A Delsarte–Yudin test of the 2-element subsets of 7 objects as a ground state of exp(−r²) on S⁵

N = 21 classical particles lie on the unit sphere in ℝ⁶, and r is the chord between two. The energy E sums exp(−r²) over all 210 pairs, and E₀ is its minimum. The candidate is the vectors in ℝ⁷ with 2 entries 5 and 5 entries −2, normalized, in the hyperplane of zero sum.

Bounds are rounded outwards (lower ones down, upper ones up). Unlike other decimals, differences from a bound (also as percentages) use its printed value.

Each has squared length 70. Moving j of the positive entries, in C(2, j) C(5, j) ways, lowers the dot product by 49j, so the inner product of the unit vectors is 1 − (7/10)j.

With t = x·y = 1 − r²/2, a pair has f(t) = exp(2t − 2). The zonal polynomials of S⁵ are P₁ = t, P₂ = (6t² − 1)/5, P₃ = (8t³ − 3t)/5, P₄ = (80t⁴ − 48t² + 3)/35, … Decimals are calculated from unrounded values, and then rounded.
t | partners n | f | P₂ | P₃ | P₄
−2/5 | 10 | 0.0608101 | −1/125 | 86/625 | −47/625
3/10 | 10 | 0.246597 | −23/250 | −171/1250 | −12/625
So E/N = ½ Σ n f = 1.53704. The candidate's structure factors S_k = 1 + Σ n P_k are S₁ = 0, S₂ = 0, S₃ = 126/125, S₄ = 7/125, so it's a 2-design. Any configuration's S_k are sums of squares, and for h = Σ c_k P_k,
2E/N = 21c₀ − h(1) + Σ n (f − h) + Σ_(k≥1) c_k S_k.
A bound needs h ≤ f and c₁, c₂, … ≥ 0.

Interpolating f at its own −2/5, −2/5, 3/10, 3/10 gives Newton coefficients 0.0608101, 0.12162, 0.205414, 0.171417, and h = 0.182617 + 0.336519 P₁ + 0.242602 P₂ + 0.107136 P₃. It proves E₀/N ≥ 1.4830, and misses the candidate by (c₃S₃)/2 ≈ 0.0540.

In an ideal 3-design, the 20 partners would have Σt = −1, Σt² = 5/2, Σt³ = −1. Gauss quadrature puts them at the roots of 28t² + 10t − 3, that is at −0.5514, 0.1943, with weights 6.55, 13.45. Let h touch f nearby. The divided differences of f at −3/5, −3/5, 1/5, 1/5 are
order 0: 0.0407622, 0.0407622, 0.201897, 0.201897
order 1: 0.0815244, 0.201418, 0.403793
order 2: 0.149867, 0.252969
order 3: 0.128878
Newton's products expand as
t + 3/5 = 3/5 + P₁
(t + 3/5)² = 79/150 + (6/5) P₁ + (5/6) P₂
(t + 3/5)²(t − 1/5) = 71/750 + (99/200) P₁ + (5/6) P₂ + (5/8) P₃
So h = 0.180807 + 0.325159 P₁ + 0.232287 P₂ + 0.0805485 P₃. The slack f − h = (t + 3/5)²(t − 1/5)² f⁽⁴⁾(ξ)/24 is nonnegative, like every derivative of f. Hence E₀/N ≥ (21c₀ − h(1))/2 ≈ (21 × 0.180807 − 0.818802)/2, and
1.4890 ≤ E₀/N ≤ 1.5371.

These bounds differ by 0.0481, which is 15% of the 0.328 saved over random positions. Of the slack, 8.8% comes from t = −2/5, 6.6% from t = 3/10 and 84.6% from S₃. The candidate is not a ground state: numerical descent reaches a verified E/N ≤ 1.4924, which is below the candidate's E/N by 0.0446, or 93% of the gap. So 1.4890 ≤ E₀/N ≤ 1.4924.

Lower degrees give 1.22 (degree 1, contacts at −0.05) and 1.41 (degree 2, contacts at −1, 0.079).